Bound states of a waveguide junction with three leads

← A · ·
· B C →
· · ↓ ·

A to C are unit squares. Each arrow continues its row or column to infinity. With hard walls, bound the eigenvalues λₙ of −∇² below the continuum.

Bounds are rounded outwards (lower ones down, upper ones up). Gaps and binding energies come from the printed numbers.

The leads are 1 wide, so the continuum's edge is π² = 9.869604. Cutting off the leads and separating these pieces, with Neumann conditions on all sides that aren't entirely wall, can only lower any level that lies below the edge:

piece | size | hard on | levels/π²
AB | 1×2 | bottom, top | 0 + (1/2)² = 1/4; too high: 0 + 1 = 1
C | 1×1 | top | 0 + (1/2)² = 1/4; too high: 1 + (1/2)² = 5/4

With two values below 1, at most two levels lie there. Hard walls around BC give 5/4, too high to show binding.

Cut each lead off. A hard wall at the cut raises the levels. A Robin wall with the coefficient κ = √(t − ε), where t is that lead's threshold, can only lower any level that lies below the energy ε. With ε at the edge, finite elements (Lehmann–Goerisch from below, Ritz from above) bracket the count:

lead kept, in widths | Robin levels ≥ | hard levels ≤ | count | time
0 | 3.994, 7.897, 12.54 | 9.640, 15.20 | 1 to 2 | 0.2 s
1/2 | 7.165, 8.850, 11.96 | 7.995, 10.29 | 1 to 2 | 0.4 s
3/2 | 7.510, 9.136, 10.53 | 7.550, 9.330, 12.10 | 2 | 0.6 s

Putting ε at each level gives the lower bounds below, and trial tails that decay at the rate κ give the upper ones. Binding is the edge minus the upper bound.

n | κ | lower | upper | binding/edge | gap/binding
1 | 1.529 | 7.52994 | 7.53015 | 23.7% | 0.0090%
2 | 0.8081 | 9.21620 | 9.21637 | 6.62% | 0.026%

So exactly two levels lie below the edge. The maps give the trial probabilities in percent (uncertified), with the sign of ψ, or ± where both signs matter.

n = 1, with 20% in the leads:
 9  ·
23 48

n = 2, with 39% in the leads:
+36   ·
+13 −12